What does it cost to align the spins of U¹⁷⁺?

The uranium ion U¹⁷⁺ has 75 electrons and a fixed nucleus, with H = Σᵢ(−½∇ᵢ² − 92/rᵢ) + W (continuum, nonrelativistic, atomic units), where W sums 1/rᵢⱼ over 2775 pairs. Bound the lowest energy E(S) at total spin S = 1/2, 13/2, 23/2, 35/2, 45/2, 57/2, 65/2, 73/2 and 75/2, and compare it with the ground state's, E₀.

Bounds, including those on the percentage cost of full polarization, are rounded outwards (lower ones down, upper ones up). Gaps and percentages come from the printed numbers.

The Hartree–Fock determinant [Xe] 4f¹⁴ 5d⁷ ⁴F gives E₀ ≤ −25576. A multiplet of spin S or more has a component with 75/2 + S electrons up and 75/2 − S down, which fill levels separately. Without W, shell n holds n² of each at −4232/n²:

S | up, by shell | down, by shell | Σ 1/(2n²) | E(S) ≥
1/2 | 1 + 4 + 9 + 16 + 8 | 1 + 4 + 9 + 16 + 7 | 43/10 | −36396
13/2 | 1 + 4 + 9 + 16 + 14 | 1 + 4 + 9 + 16 + 1 | 43/10 | −36396
23/2 | 1 + 4 + 9 + 16 + 19 | 1 + 4 + 9 + 12 | 851/200 | −36015
35/2 | 1 + 4 + 9 + 16 + 25 | 1 + 4 + 9 + 6 | 67/16 | −35443
45/2 | 1 + 4 + 9 + 16 + 25 + 5 | 1 + 4 + 9 + 1 | 1181/288 | −34709
57/2 | 1 + 4 + 9 + 16 + 25 + 11 | 1 + 4 + 4 | 31/8 | −32798
65/2 | 1 + 4 + 9 + 16 + 25 + 15 | 1 + 4 | 89/24 | −31388
73/2 | 1 + 4 + 9 + 16 + 25 + 19 | 1 | 235/72 | −27626
75/2 | 1 + 4 + 9 + 16 + 25 + 20 | 0 | 25/9 | −23512

This already excludes S = 75/2 for the ground state. Smearing the 75 electrons to Gaussians of width s lowers their repulsion, and their difference from a screening charge (charges q shaped like exp(−r²/a²)) has a positive Coulomb energy. Dropping that square gives Onsager's inequality W ≥ Σᵢu(rᵢ) − D, with u(r) = maxₛ[Σq erf(r/√(a² + s²))/r − 1/(√(2π)s)] and D = ΣΣqq′/√(π(a² + a′²)). That leaves independent electrons, whose lowest levels we add up. In −½∇² − 92/r + u with no condition on the spin, (q, a) = (3.4, 0.022), (13.3, 0.078), (32.5, 0.23), (25.7, 0.58) gives D ≤ 8917.75 and, per electron, the lower bounds 1s² −3736.74, 2s² −664.18, 2p⁶ −645.04, 3s² −178.73, 3p⁶ −168.93, 3d¹⁰ −150.09, 4s² −55.37, 4p⁶ −50.73, 4d¹⁰ −41.93, 4f¹⁴ −29.68, 5s² −21.31, 5p⁶ −19.40, 5d⁷ −15.93, so E₀ ≥ −17064.49 − 8917.75 ≥ −25983.

Refitting the screening for each S, and taking a determinant of that spin, brackets each excitation energy:

S | determinant | E(S) ≤ | E(S) ≥ | E(S) − E₀
1/2 | [Xe] 4f¹⁴ 5d⁷ | −25576 | −25983 | 0 to 407
13/2 | [Kr] 4d¹⁰ 4f¹⁴ 5s² 5p³ 5d⁵ 5f⁵ | −25547 | −25951 | 0 to 436
23/2 | [Kr] 4d¹⁰ 4f¹⁰ 5s 5p³ 5d⁵ 5f⁷ 6s 6p² | −25464 | −25857 | 0 to 519
35/2 | [Kr] 4d⁷ 4f⁷ 5s 5p³ 5d⁵ 5f⁷ 5g⁴ 6s 6p³ 6d | −25278 | −25656 | 0 to 705
45/2 | [Ar] 3d¹⁰ 4s² 4p³ 4d⁵ 4f⁷ 5s 5p³ 5d⁵ 5f⁷ 5g⁹ 6s 6p³ 6d | −25053 | −25415 | 161 to 930
57/2 | [Ar] 3d⁵ 4s 4p³ 4d⁵ 4f⁷ 5s 5p³ 5d⁵ 5f⁷ 5g⁹ 6s 6p³ 6d⁵ 6f² | −24182 | −24505 | 1071 to 1801
65/2 | [Ne] 3s 3p³ 3d⁵ 4s 4p³ 4d⁵ 4f⁷ 5s 5p³ 5d⁵ 5f⁷ 5g⁹ 6s 6p³ 6d⁵ 6f⁶ | −23398 | −23688 | 1888 to 2585
73/2 | 1s² 2s 2p³ 3s 3p³ 3d⁵ 4s 4p³ 4d⁵ 4f⁷ 5s 5p³ 5d⁵ 5f⁷ 5g⁹ 6s 6p³ 6d⁵ 6f⁷ 7s 7p² | −20552 | −20779 | 4797 to 5431
75/2 | 1s 2s 2p³ 3s 3p³ 3d⁵ 4s 4p³ 4d⁵ 4f⁷ 5s 5p³ 5d⁵ 5f⁷ 5g⁹ 6s 6p³ 6d⁵ 6f⁷ 7s 7p³ | −16706 | −16897 | 8679 to 9277

Here are the certificates for four of these rows. For S = 35/2, (q, a) = (3.4, 0.022), (13.6, 0.078), (26.9, 0.22), (30.4, 0.64) and D ≤ 8192.17 (the unrounded sum of self-energies near 210, 946, 1312, 576 and cross terms near 644, 467, 182, 1769, 724, 1363). For S = 45/2, (q, a) = (2.9, 0.02), (11.4, 0.069), (24.6, 0.19), (35.2, 0.62) and D ≤ 7911.45 (the unrounded sum of self-energies near 168, 751, 1271, 797 and cross terms near 519, 421, 186, 1565, 726, 1507). For S = 65/2, (q, a) = (3.1, 0.021), (11.1, 0.072), (24.4, 0.25), (35.7, 0.72) and D ≤ 6635.03 (the unrounded sum of self-energies near 183, 683, 950, 706 and cross terms near 518, 340, 173, 1175, 618, 1290). For S = 75/2, (q, a) = (3.3, 0.034), (12.6, 0.12), (29.9, 0.34), (28.8, 0.88) and D ≤ 5574.42 (the unrounded sum of self-energies near 128, 528, 1049, 376 and cross terms near 376, 326, 122, 1179, 461, 1030). Lower bounds on the filled levels:

subshell | S = 35/2 | S = 45/2 | S = 65/2 | S = 75/2
1s | 1↑ 1↓ −3750.38 | 1↑ 1↓ −3756.61 | 1↑ 1↓ −3806.88 | 1↑ −3911.65
2s | 1↑ 1↓ −678.32 | 1↑ 1↓ −685.16 | 1↑ 1↓ −728.11 | 1↑ −782.01
2p | 3↑ 3↓ −659.07 | 3↑ 3↓ −666.02 | 3↑ 3↓ −710.62 | 3↑ −772.27
3s | 1↑ 1↓ −192.38 | 1↑ 1↓ −198.00 | 1↑ −226.00 | 1↑ −248.75
3p | 3↑ 3↓ −182.68 | 3↑ 3↓ −188.44 | 3↑ −217.75 | 3↑ −242.83
3d | 5↑ 5↓ −164.11 | 5↑ 5↓ −170.22 | 5↑ −202.77 | 5↑ −231.25
4s | 1↑ 1↓ −64.80 | 1↑ 1↓ −68.44 | 1↑ −81.88 | 1↑ −91.78
4p | 3↑ 3↓ −60.21 | 3↑ −63.91 | 3↑ −77.75 | 3↑ −88.35
4d | 5↑ 2↓ −51.62 | 5↑ −55.44 | 5↑ −70.27 | 5↑ −81.65
4f | 7↑ −40.08 | 7↑ −44.17 | 7↑ −60.73 | 7↑ −71.95
5s | 1↑ −25.42 | 1↑ −26.79 | 1↑ −32.58 | 1↑ −36.92
5p | 3↑ −23.38 | 3↑ −24.72 | 3↑ −30.52 | 3↑ −35.03
5d | 5↑ −19.65 | 5↑ −20.94 | 5↑ −26.78 | 5↑ −31.36
5f | 7↑ −14.93 | 7↑ −16.13 | 7↑ −21.91 | 7↑ −26.13
5g | empty | 9↑ −11.15 | 9↑ −16.00 | 9↑ −19.56
6s | 1↑ −12.57 | 1↑ −13.07 | 1↑ −14.99 | 1↑ −16.82
6p | 3↑ −11.69 | 3↑ −12.17 | 3↑ −14.02 | 3↑ −15.87
6d | 5↑ −10.12 | 1↑ −10.57 | 5↑ −12.29 | 5↑ −14.05
6f | empty | empty | 6↑ −10.09 | 7↑ −11.56
7s | empty | empty | empty | 1↑ −9.25
7p | empty | empty | empty | 3↑ −8.78

So E(35/2) ≥ −17463.08 − 8192.17 ≥ −25656, E(45/2) ≥ −17502.56 − 7911.45 ≥ −25415, E(65/2) ≥ −17052.84 − 6635.03 ≥ −23688 and E(75/2) ≥ −11321.64 − 5574.42 ≥ −16897. As −25415 > −25576, every ground state of U¹⁷⁺ has S ≤ 43/2. S = 35/2 is not excluded: its determinant is 298 above the best one, but its gap is 378. Between neighbouring rows the bounds prove E(45/2) < E(57/2), E(57/2) < E(65/2), E(65/2) < E(73/2) and E(73/2) < E(75/2).

Each gap, split by evaluating the steps in the determinant, against its exchange energy X (uncertified):

S | gap | smearing loss | dropped square | the rest | X | gap/X
1/2 | 407 | 177 | 226 | 4 | 420 | 0.97
13/2 | 404 | 175 | 225 | 4 | 420 | 0.96
23/2 | 393 | 170 | 221 | 2 | 415 | 0.95
35/2 | 378 | 162 | 212 | 4 | 408 | 0.93
45/2 | 362 | 154 | 204 | 4 | 408 | 0.89
57/2 | 323 | 136 | 185 | 2 | 390 | 0.83
65/2 | 290 | 121 | 168 | 1 | 383 | 0.76
73/2 | 227 | 91 | 134 | 2 | 354 | 0.64
75/2 | 191 | 70 | 119 | 2 | 331 | 0.58

From S = 1/2 to 75/2 the antiparallel pairs, which no Fermi hole keeps apart, go from 1406 to 0, and the smearing loss from 42% to 21% of X. Full polarization costs between 33.9% and 35.8% of the total binding energy.